Casimir bounds for spins 1/2 on an 11-site fragment of the kagome lattice

All 11 sites have spin s = 1/2. H = Σ J Sᵢ·Sⱼ over 12 bonds:
J = 1 on 1–2, 2–3, 3–4, 4–7, 5–6, 5–8, 6–7, 8–9, 9–10, 10–11
J = −1 on 4–6, 6–8
Bound E₀, the lowest of its 2048 energies, by splitting H into solvable pieces.

Bounds are rounded outwards (lower ones down, upper ones up). Gaps, the slack and its shares come from the printed numbers.

If H is a sum of pieces, E₀ is at least the sum of their lowest eigenvalues. S(A) sums the spins on the sites A, so S(A)² = Σ s(s+1) + 2Σ Sᵢ·Sⱼ. Two such spins of sizes a and b, coupled to c (written a ⊗ b → c), have S(A)·S(B) = [c(c+1) − a(a+1) − b(b+1)]/2. Images are under (1 11)(2 10)(3 9)(4 8)(5 7).

Minimizing each bond, E₀ ≥ −10×(1/2)×(1/2 + 1) − 2×(1/2)×(1/2) = −8. That would need S₂·S(1,3) = −2×0.75 = −1.5, below its minimum −1.

A star is a site with some of its neighbours. A linear program shares the couplings among stars:
  S₂·S(1,3) ≥ −(1/2)×(1 + 1) = −1; likewise S₁₀·S(9,11)
  S₄·S(3,7) ≥ −(1/2)×(1 + 1) = −1; likewise S₈·S(5,9)
  S₆·S(5,7) ≥ −(1/2)×(1 + 1) = −1
  −S₄·S₆ ≥ −(1/2)×(1/2) = −0.25; likewise S₆·S₈
So E₀ ≥ −2×1 − 2×1 − 1 − 2×0.25 = −5.5. Triangles such as S(4,6,7)² gain nothing.

Any state's mean energy bounds E₀ from above. A collinear state with 2, 4, 6, 8, 10 down satisfies every bond and gives −12×0.25 = −3. In a coupled state Sᵢ acts as gᵢS(A) (projection theorem), with g = 1 at first. Joining A to B adds the energy K times the product S(A)·S(B), where K = Σ J gᵢgⱼ over the bonds between them:
  Align S(1,3) to 1: g = 1/2.
  Align S(9,11) to 1: g = 1/2.
  S(1,3) with S₂, 1 ⊗ 1/2 → 1/2: product (0.75 − 2 − 0.75)/2 = −1, K = 2×1×(1/2) = 1, energy −1; g scales by (2 − 1)/0.75 = 4/3 and −1/3.
  S(9,11) with S₁₀, 1 ⊗ 1/2 → 1/2: product (0.75 − 2 − 0.75)/2 = −1, K = 2×1×(1/2) = 1, energy −1; g scales by (2 − 1)/0.75 = 4/3 and −1/3.
  S₅ with S(9,10,11), 1/2 ⊗ 1/2 → 1: product (2 − 0.75 − 0.75)/2 = 0.25, K = 0, energy 0; g scales by 1/2 and 1/2.
  S(5,9,10,11) with S₈, 1 ⊗ 1/2 → 1/2: product (0.75 − 2 − 0.75)/2 = −1, K = 1×(1/2) + 1×(1/3) = 5/6, energy −5/6; g scales by (2 − 1)/0.75 = 4/3 and −1/3.
  S(1,2,3) with S₇, 1/2 ⊗ 1/2 → 1: product (2 − 0.75 − 0.75)/2 = 0.25, K = 0, energy 0; g scales by 1/2 and 1/2.
  S(1,2,3,7) with S₄, 1 ⊗ 1/2 → 1/2: product (0.75 − 2 − 0.75)/2 = −1, K = 1×(1/3) + 1×(1/2) = 5/6, energy −5/6; g scales by (2 − 1)/0.75 = 4/3 and −1/3.
  S(1,2,3,4,7) with S(5,8,9,10,11), 1/2 ⊗ 1/2 → 1: product (2 − 0.75 − 0.75)/2 = 0.25, K = 0, energy 0; g scales by 1/2 and 1/2.
  S(1…5,7…11) with S₆, 1 ⊗ 1/2 → 1/2: product (0.75 − 2 − 0.75)/2 = −1, K = −2×1×(−1/6) + 2×1×(1/3) = 1, energy −1.
So E₀ ≤ −3×1 − 2×5/6 = −14/3, with S = 1/2.

method | certified E₀ | relative gap to −5.0137
12 bonds | ≥ −8.0000 | 60%
+ 25 stars | ≥ −5.5000 | 9.7%
+ 2 triangles | ≥ −5.5000 | 9.7%
+ mixtures of S(A)², S(B)², S(A)·S(B) on pairs, ≤ 6 connected sites, stars or bicliques (<0.1 s) | ≥ −5.5000 | 9.7%
SDP, ⟨O†O⟩ ≥ 0 for O linear in the spins (30 moments, <0.1 s) | ≥ −9.0001 | 80%
SDP, O quadratic (540 moments, 0.4 s) | ≥ −5.0282 | 0.29%
collinear | ≤ −3.0000 | 40%
coupled | ≤ −4.6666 | 6.9%
diagonalization (blocks ≤ 165, <0.1 s) | −5.0138 to −5.0137 | 0

Uncertified ⟨Sᵢ·Sⱼ⟩, averaged over images, in the ground state (coupled state in brackets): −0.617 (−0.500) on 1–2, −0.342 (−0.500) on 2–3, −0.454 (−0.333) on 3–4, 0.207 (0.167) on 4–6, −0.449 (−0.500) on 4–7, −0.437 (−0.333) on 5–6. The last split's slack, −5.0137 + 5.5 = 0.4863, divides among its pieces by how far their means in that state (from unrounded correlations) exceed their minima:
piece | mean | minimum | share with images
S₄·S(3,7) | −0.904 | −1 | 39%
S₆·S(5,7) | −0.874 | −1 | 26%
−S₄·S₆ | −0.207 | −0.25 | 18%
S₂·S(1,3) | −0.959 | −1 | 17%

Diagonalization finds S = 1/2 for the ground state. It puts other total spins, led by 3/2, above −4.4297, so at least 0.584 higher.